BeB⁸⁺ at a bond length of 0.6: bounding the mean distance from the nucleus of charge 5 from both sides by a moment bootstrap

An electron moves around two fixed nuclei on the z axis: A, of charge 5, at z = −0.3, and B, of charge 4, at z = 0.3. The boron nucleus is A, not B. The electron's distances are a from A and b from B. E is the ground-state energy. In atomic units, without the constant Coulomb energy between A and B,
  H = −∇²/2 + V, with V = −5/a − 4/b.
Take it as known from a trial state that E ≤ −19.9398. The trial state's other means are not bounds, however. The task is to bound the mean distance from the nucleus of charge 5 in the exact state, without a basis set.

Use the prolate spheroidal coordinates λ = 5(a + b)/3 and μ = 5(a − b)/3, and let p = λ² − μ², so that λ ≥ 1, −1 ≤ μ ≤ 1 and V = 10μ/(3p) − 30λ/p. The lowest state is unique and has no nodes, so it is a function of λ and μ. With Δ = ∇²,
  |∇λ|² = 100(λ² − 1)/(9p), |∇μ|² = 100(1 − μ²)/(9p), ∇λ·∇μ = 0, Δλ = 200λ/(9p), Δμ = −200μ/(9p).
The quantity to bound is the mean of O = 3λ/10 + 3μ/10. In the trial state, which comes from a large variational calculation, this mean is about 0.349 (computed).

Let ψ be the lowest state, ⟨X⟩ the mean of X with weight |ψ|², and g = ∇ ln ψ. For any function f, ⟨f(H − E)⟩ = 0, which after integrating by parts reads
  ⟨f|g|²/2 + f(V − E) − Δf/4⟩ = 0.
For any vector field Y, integrating by parts gives
  ⟨Y·g + div Y/2⟩ = 0,
where div(h∇v) = ∇h·∇v + hΔv. Here Y and ∇f must stay bounded near the charges, have no jumps, and grow at most like a power, so that no boundary term is left. The bootstrap keeps a few of these identities, forgets that they come from a wave function, and allows any probability distribution of the configuration and of g that satisfies them. The bound is the most extreme mean of any allowed distribution. An identity that this distribution already satisfies can't improve it alone. One that it violates may not either, if other distributions tie with it. To prove a bound, add the identities with multipliers, so that f and Y become sums. Completing the square in g gives
  ⟨f(V − E) − Δf/4 + div Y/2 − |Y|²/(2f)⟩ ≤ 0, provided that f ≥ 0.
As f ≥ 0, this stays true with E raised to −19.9398. Call the function in these brackets U. Then if O + U ≥ C everywhere, ⟨O⟩ ≥ C, and if O − U ≤ C everywhere, ⟨O⟩ ≤ C. “Proved” means that this was verified rigorously for all configurations by Bernstein subdivision. Proved bounds are rounded outwards. Limits are for ε → 0⁺, and a vanishing probability can still add to a mean that is large there. The distributions are rounded, so they meet even the kept identities only to within about 3% of their terms.

Each round scans a list of 26 simple identities for single additions, taking each f with its matching Y. It also looks for groups, by adding all the identities up to some degree and, if they gain, dropping the least useful in turn. It sets aside additions that gain too little, are numerically doubtful, or would bring more than 6 new identities or 14 in all. Of the rest it keeps the one with the largest estimate of ln(old gap/new gap)/(n + 1), even if another has a better bound. Here n is the number of identities added, and the gap is to the trial state's mean of O. Any other additions shown are picked afterwards, and only if their bounds are worse and don't nearly tie. The tests on the distributions also come afterwards, and play no part in the choice.

First the lower bound. Start with (1) and (2):
  (1) f = 1: ⟨|g|²⟩/2 + 10⟨μ/p⟩/3 − 30⟨λ/p⟩ − E = 0.
  (2) Y = ∇λ: ⟨∇λ·g⟩ + 100⟨λ/p⟩/9 = 0.
With f = 0.0002 and Y = 0.001∇λ, ⟨O⟩ ≥ 0.02 is proved.

Round 1. Some of the candidate identities:
  (3) Y = μ∇λ: ⟨μ∇λ·g⟩ + 100⟨λμ/p⟩/9 = 0.
  (4) Y = ∇μ: ⟨∇μ·g⟩ − 100⟨μ/p⟩/9 = 0.
  (5) f = μ: ⟨μ|g|²⟩/2 + 50⟨μ/p⟩/9 − 30⟨λμ/p⟩ + 10⟨μ²/p⟩/3 − E⟨μ⟩ = 0.
  (6) Y = μ∇μ: ⟨μ∇μ·g⟩ + 50⟨1/p⟩/9 − 50⟨μ²/p⟩/3 = 0.
  (7) Y = λ∇μ: ⟨λ∇μ·g⟩ − 100⟨λμ/p⟩/9 = 0.
  (8) f = λ: ⟨λ|g|²⟩/2 − 50⟨λ/p⟩/9 − 30⟨λ²/p⟩ + 10⟨λμ/p⟩/3 − E⟨λ⟩ = 0.
  (9) Y = λ∇λ: ⟨λ∇λ·g⟩ + 50⟨λ²/p⟩/3 − 50⟨1/p⟩/9 = 0.
Adding identities to those kept so far would give (computed):
  (3): no gain (meaning under about 1% of what is left to gain)
  (4): ⟨O⟩ ≥ 0.07
  (3), (5), (6) and (7): ⟨O⟩ ≥ 0.26
  (3) and (5): ⟨O⟩ ≥ 0.03
  (8) and (9): ⟨O⟩ ≥ 0.04
Keep (3), (5), (6) and (7). Leaving one of them out would give, for example (computed):
  (3), (5) and (7) alone: ⟨O⟩ ≥ 0.16
  (3), (5) and (6) alone: ⟨O⟩ ≥ 0.15
With f = 0.054 − 0.045μ and Y = (0.102 − 0.07μ)∇λ + (0.04λ − 0.07μ)∇μ, ⟨O⟩ ≥ 0.255 is proved.
The allowed distribution with the smallest ⟨O⟩ is about this one (computed), which no wave function has:
  probability 0.735 at λ = 1.35, μ = −0.49 (0.26 from A), with g = −1.79∇λ − 1.16∇μ
  probability 0.17 at λ = 1.29, μ = −1 (on the axis, 0.087 from A), with g = −1.74∇λ − 1.23∇μ
  probability 0.095 at λ = 1.2, μ = 0.59 (0.18 from B), with g = −2.21∇λ − 0.24∇μ

Round 2. Some of the candidate identities, tested on this distribution with E = −19.9398:
  (10) Y = μ²∇μ: ⟨μ²∇μ·g⟩ + 100⟨μ/p⟩/9 − 200⟨μ³/p⟩/9 = 0.
    Here the left side is −1.14 − 4.80 + 6.51 ≈ 0.57.
  (8) as above.
    Here the left side is 17.7 − 5.9 − 41.9 − 1.9 + 26.4 ≈ −5.6.
  (9) as above.
    Here the left side is −15.6 + 23.3 − 4.5 ≈ 3.2.
  (11) f = μ²: ⟨μ²|g|²⟩/2 − 50⟨1/p⟩/9 + 50⟨μ²/p⟩/3 − 30⟨λμ²/p⟩ + 10⟨μ³/p⟩/3 − E⟨μ²⟩ = 0.
    Here the left side is 5.5 − 4.5 + 6.6 − 15.5 − 1.0 + 7.6 ≈ −1.3.
  (12) Y = μ²∇λ: ⟨μ²∇λ·g⟩ + 100⟨λμ²/p⟩/9 = 0.
    Here the left side is −5.44 + 5.75 ≈ 0.31.
  (4) as above.
    Here the left side is −4.70 + 4.80 ≈ 0.10.
  (13) Y = λμ∇λ: ⟨λμ∇λ·g⟩ + 50⟨λ²μ/p⟩/3 − 50⟨μ/p⟩/9 = 0.
    Here the left side is 8.6 − 12.8 + 2.4 ≈ −1.8.
  (14) f = λ²: ⟨λ²|g|²⟩/2 + 50⟨1/p⟩/9 − 50⟨λ²/p⟩/3 − 30⟨λ³/p⟩ + 10⟨λ²μ/p⟩/3 − E⟨λ²⟩ = 0.
    Here the left side is 23.5 + 4.5 − 23.3 − 55.3 − 2.6 + 35.1 ≈ −18.1.
Adding identities to those kept so far would give (computed):
  (10): no gain
  (8) and (9): ⟨O⟩ ≥ 0.279
  (11) and (12): no gain
  (4), (8), (11), (13) and (14): ⟨O⟩ ≥ 0.323
  (4): no gain
Keep (4), (8), (11), (13) and (14). Leaving one of them out would give, for example (computed):
  (4), (8), (11) and (13) alone: ⟨O⟩ ≥ 0.266
  (4), (8), (11) and (14) alone: ⟨O⟩ ≥ 0.301
With f = 0.0938 − 0.0194λ − 0.0476μ + 0.003λ² + 0.004μ² and Y = (0.1388 − 0.0522μ − 0.01λμ)∇λ + (0.074 − 0.012λ − 0.09μ)∇μ, ⟨O⟩ ≥ 0.321 is proved.
One more round was tried, but did not end in a better proved bound.

Now the upper bound. Start with (1) and (2).
No bound is found with these alone, so the search first adds (6) and (8).
With f = 0.074 + 0.016λ and Y = 0.16∇λ − 0.13μ∇μ, ⟨O⟩ ≤ 0.63 is proved.
The allowed distribution with the largest ⟨O⟩ is about this one (computed), which no wave function has:
  probability 0.87 at λ = 1.6, μ = 0.69 (0.27 from B), with g = −1.61∇λ + 0.901∇μ
  probability 0.13 at λ = 1, μ = −0.8 (between A and B, 0.060 from A), with g = −1.78∇λ − 1.16∇μ
  probability 0.033ε at λ = 1/ε + 1, μ = 0 (far away, in the midplane), with g = 0

Round 1. Some of the candidate identities, tested on this distribution with E = −19.9398:
  (9) as above.
    Here the left side is −18.6 + 23.8 − 4.3 ≈ 0.9.
  (5) as above.
    Here the left side is 6.37 − 0.005 − 5.16 + 1.43 + 9.90 ≈ 12.54.
  (4) as above.
    Here the left side is 0.514 + 0.009 ≈ 0.523.
  (7) as above.
    Here the left side is 1.83 − 1.91 ≈ −0.08.
Adding identities to those kept so far would give (computed):
  (4): no gain
  (5) and (9): ⟨O⟩ ≤ 0.465
  (7): no gain
Keep (5) and (9). Leaving one of them out would give, for example (computed):
  (9) alone: ⟨O⟩ ≤ 0.587
  (5) alone: ⟨O⟩ ≤ 0.521
With f = 0.0476 + 0.035λ + 0.01μ and Y = (0.099 + 0.05λ)∇λ − 0.11μ∇μ, ⟨O⟩ ≤ 0.468 is proved.

Round 2. Some of the candidate identities:
  (15) Y = μ³∇μ: ⟨μ³∇μ·g⟩ + 50⟨μ²/p⟩/3 − 250⟨μ⁴/p⟩/9 = 0.
  (16) Y = λμ∇μ: ⟨λμ∇μ·g⟩ + 50⟨λ/p⟩/9 − 50⟨λμ²/p⟩/3 = 0.
Adding identities to those kept so far would give (computed):
  (4): no gain
  (15): ⟨O⟩ ≤ 0.431
  (16): ⟨O⟩ ≤ 0.460
Keep (15). With f = 0.067 + 0.0251λ + 0.01μ and Y = (0.128 + 0.03λ)∇λ + (0.024μ³ − 0.135μ)∇μ, ⟨O⟩ ≤ 0.434 is proved.
The allowed distribution with the largest ⟨O⟩ is about this one (computed), which no wave function has:
  probability 0.57 at λ = 1.29, μ = 0.52 (0.23 from B), with g = −1.59∇λ + 0.639∇μ
  probability 0.26 at λ = 1.57, μ = −1 (on the axis, 0.17 from A), with g = −1.82∇λ − 1.15∇μ
  probability 0.17 at λ = 1.15, μ = −0.64 (0.15 from A), with g = −1.82∇λ − 0.895∇μ
  probability 0.18ε at λ = 1/ε + 1, μ = 0 (far away, in the midplane), with g = −1.2∇λ

Round 3. Some of the candidate identities, tested on this distribution with E = −19.9398:
  (4) as above.
    Here the left side is 1.03 + 0.93 ≈ 1.96.
  (3) as above.
    Here the left side is 3.54 − 1.57 ≈ 1.97.
  (11) as above.
    Here the left side is 6.7 − 4.3 + 6.1 − 15.3 − 0.6 + 9.6 ≈ 2.2.
  (10) as above.
    Here the left side is 0.13 − 0.93 + 3.75 ≈ 2.95.
  (7) as above.
    Here the left side is 1.48 + 1.57 ≈ 3.05.
  (16) as above.
    Here the left side is 2.23 + 5.67 − 8.48 ≈ −0.58.
  (17) Y = λ²∇μ: ⟨λ²∇μ·g⟩ − 100⟨λ²μ/p⟩/9 = 0.
    Here the left side is 2.08 + 2.68 ≈ 4.76.
  (12) as above.
    Here the left side is −7.05 + 5.66 ≈ −1.39.
Adding identities to those kept so far would give (computed):
  (7): ⟨O⟩ ≤ 0.426
  (4): ⟨O⟩ ≤ 0.426
  (16): ⟨O⟩ ≤ 0.416
  (17): ⟨O⟩ ≤ 0.426
  (3), (4), (10), (11) and (12): ⟨O⟩ ≤ 0.382
Keep (3), (4), (10), (11) and (12). Leaving one of them out would give, for example (computed):
  (3), (4), (10) and (11) alone: ⟨O⟩ ≤ 0.389
  (3), (4), (11) and (12) alone: ⟨O⟩ ≤ 0.403
With f = 0.0442 + 0.027λ + 0.089μ + 0.047μ² and Y = (0.091 + 0.034λ + 0.13μ + 0.07μ²)∇λ + (0.03 − 0.04μ − 0.07μ² − 0.036μ³)∇μ, ⟨O⟩ ≤ 0.383 is proved.
The allowed distribution with the largest ⟨O⟩ is about this one (computed), which no wave function has:
  probability 0.417 at λ = 1.73, μ = −0.4 (0.40 from A), with g = −1.74∇λ − 0.591∇μ
  probability 0.25 at λ = 1.35, μ = 0.7 (0.20 from B), with g = −1.58∇λ + 0.27∇μ
  probability 0.2 at λ = 1, μ = −0.55 (between A and B, 0.14 from A), with g = −2.05∇λ − 1.01∇μ
  probability 0.13 at λ = 1.35, μ = −1 (on the axis, 0.11 from A), with g = −1.99∇λ − 0.931∇μ
  probability 0.003 at λ = 31, μ = −0.6 (9.1 from A), with g = −1.29∇λ − 0.043∇μ

Round 4. Some of the candidate identities, tested on this distribution with E = −19.9398:
  (16) as above.
    Here the left side is 2.07 + 5.60 − 7.75 ≈ −0.08.
  (18) f = μ³: ⟨μ³|g|²⟩/2 − 50⟨μ/p⟩/3 + 100⟨μ³/p⟩/3 − 30⟨λμ³/p⟩ + 10⟨μ⁴/p⟩/3 − E⟨μ³⟩ = 0.
    Here the left side is −2.64 + 4.06 − 5.03 + 5.72 + 0.78 − 2.09 ≈ 0.80.
  (19) Y = μ³∇λ: ⟨μ³∇λ·g⟩ + 100⟨λμ³/p⟩/9 = 0.
    Here the left side is 2.32 − 2.12 ≈ 0.20.
  (7) as above.
    Here the left side is −3.26 + 3.29 ≈ 0.03.
  (17) as above.
    Here the left side is −4.15 + 4.27 ≈ 0.12.
Adding identities to those kept so far would give (computed):
  (16): ⟨O⟩ ≤ 0.380
  (18) and (19): ⟨O⟩ ≤ 0.371
  (7): ⟨O⟩ ≤ 0.381
  (17): no gain
Keep (18) and (19). Leaving one of them out would give, for example (computed):
  (19) alone: ⟨O⟩ ≤ 0.381
  (18) alone: ⟨O⟩ ≤ 0.381
With f = 0.0631 + 0.033λ + 0.0805μ + 0.04μ² + 0.013μ³ and Y = (0.1232 + 0.046λ + 0.112μ + 0.06μ² + 0.03μ³)∇λ + (0.0428 − 0.0822μ − 0.06μ² − 0.0137μ³)∇μ, ⟨O⟩ ≤ 0.372 is proved.

Together, 0.321 ≤ ⟨O⟩ ≤ 0.372.